Li²⁺ in a spherical cavity: Temple and Lehmann bounds

In atomic units, H = −½∇² − 3/r acts in the 3D continuum region r < 2, with ψ = 0 at r = 2. Enclose E, the lowest level with ℓ = 0. Levels are counted within that sector.

Bounds, including intermediate ones, are rounded outwards (lower ones down, upper ones up). Gaps and percentages come from the printed numbers.

If E < ρ ≤ E₂, the second level, then (H − E)(H − ρ) ≥ 0. That gives Temple's E ≥ ⟨H⟩ − variance/(ρ − ⟨H⟩) whenever ⟨H⟩ < ρ. Removing the wall at r = 2 lowers every level, to the Coulomb level n = 2, so E₂ ≥ −3²/(2·2²) = −1.125. A share 0.96 of the kinetic energy holds −3/r above its level n = 1, −4.5/0.96. The other 0.04 sees the empty cavity, whose second level exceeds 4.934, so E₂ ≥ 0.04·4.934 − 4.5/0.96 ≥ −4.491. The tangent 3/r ≤ (1/8)/r² + 18 turns the empty cavity's Bessel order 1/2 into 0. That function's second positive zero exceeds 5.52, so E₂ ≥ 5.52²/8 − 18 ≥ −14.20. Rounding down, take ρ = −1.2.

Put r = 2x and write the radial function as f(x). On 0 < x < 1,
  Hf = [−x f″ − 2f′ − 12f]/(8x).
The measure is x² dx, and f needs f(1) = 0. The first four basis functions are
  f₁ = 1 − x,  Hf₁ = −(5/4)/x + 3/2
  f₂ = x − x²,  Hf₂ = −(1/4)/x − 3/4 + (3/2)x
  f₃ = x² − x³,  Hf₃ = −3/4 + (3/2)x²
  f₄ = x³ − x⁴,  Hf₄ = −(3/2)x + x² + (3/2)x³
i, j | ⟨fᵢ, fⱼ⟩ | ⟨fᵢ, Hfⱼ⟩ | ⟨Hfᵢ, Hfⱼ⟩
1, 1 | 1/30 | −1/12 | 7/16
1, 2 | 1/60 | −7/240 | 5/32
2, 2 | 1/105 | −1/120 | 3/40
1, 3 | 1/105 | −1/80 | 3/40
2, 3 | 1/168 | −1/560 | 9/160
3, 3 | 1/252 | 1/560 | 33/560
1, 4 | 1/168 | −1/168 | 1/20
2, 4 | 1/252 | 1/1680 | 59/1120
3, 4 | 1/360 | 1/336 | 9/140
4, 4 | 1/495 | 19/5040 | 3/40

Alone, f₁ has ⟨H⟩ = −5/2 ≈ −2.50 and variance 6.875. Subtracting 6.875/1.3 ≈ 5.29 gives E ≥ −7.79.
The 2×2 secular equation 16ε² + 40ε − 63 = 0 has roots −3.5952 and 1.0953 (rounded up), so E ≤ −3.5952. Lehmann's vector, which maximizes the Temple bound, is near
  f = 2f₁ − f₂ = 2 − 3x + x²,
  Hf = −(9/4)/x + 15/4 − (3/2)x,
with ⟨H⟩ = −189/64 ≈ −2.953 and variance 7.029. Subtracting 7.029/1.753 ≈ 4.010 gives E ≥ −6.97.
The 3×3 secular equation 32ε³ − 112ε² − 1008ε + 189 = 0 has roots −4.2461, 0.18394 and 7.5622 (rounded up), so E ≤ −4.2461. Lehmann's vector is near
  f = 3f₁ − 6f₂ + 4f₃ = 3 − 9x + 10x² − 4x³,
  Hf = −(9/4)/x + 6 − 9x + 6x²,
with ⟨H⟩ = −117/31 ≈ −3.774 and variance 7.203. Subtracting 7.203/2.574 ≈ 2.798 gives E ≥ −6.58.
The 4×4 secular equation 16ε⁴ − 320ε³ + 24ε² + 7668ε − 891 = 0 has roots −4.4537, 0.11623, 5.8052 and 18.533 (rounded up), so E ≤ −4.4537. Lehmann's vector is near
  f = 3f₁ − 11f₂ + 15f₃ − 7f₄ = 3 − 14x + 26x² − 22x³ + 7x⁴,
  Hf = −1/x + 3/2 − 6x + (31/2)x² − (21/2)x³,
with ⟨H⟩ = −913/206 ≈ −4.432 and variance 2.824. Subtracting 2.824/3.232 ≈ 0.874 gives E ≥ −5.306.

More polynomials close the gap, which is given relative to Δ = E₂ − E ≈ 4.61:
functions | Ritz upper | Temple with Ritz's vector | Lehmann lower | gap/Δ | seconds
1 | −2.4 | −7.8 | −7.8 | 1.2 | 0.003
2 | −3.5 | −8.3 | −6.9 | 0.74 | 0.002
3 | −4.2 | −7.0 | −6.5 | 0.50 | 0.003
4 | −4.45 | −5.34 | −5.23 | 0.17 | 0.004
6 | −4.4932 | −4.5079 | −4.5010 | 0.0017 | 0.006
8 | −4.493495 | −4.493545 | −4.493515 | 4.3e-6 | 0.009
11 | −4.49349557734 | −4.49349557866 | −4.49349557775 | 8.9e-11 | 0.02

The lower bound that each floor gives, with four functions (the last is min Hψ/ψ for a polynomial with one node):
floor | ρ | Lehmann
free atom | −1.125 | −5.210
shared kinetic energy | −4.491 | no bound
inverse-square tangent | −14.2 | no bound
local energy | 0.11 | −4.617
At ρ = −1.2, raising the lower bound from −5.23 to −4.49349557775 closes 94% of the 4-function gap.

The sector's lowest level of H + g/r is concave in g, with slope ⟨1/r⟩. Local-energy bounds put it above −4.1966 at g = 0.1, above −4.8000 at g = −0.1 and below −4.4934 at g = 0. The two chords give 2.968 ≤ ⟨1/r⟩ ≤ 3.066.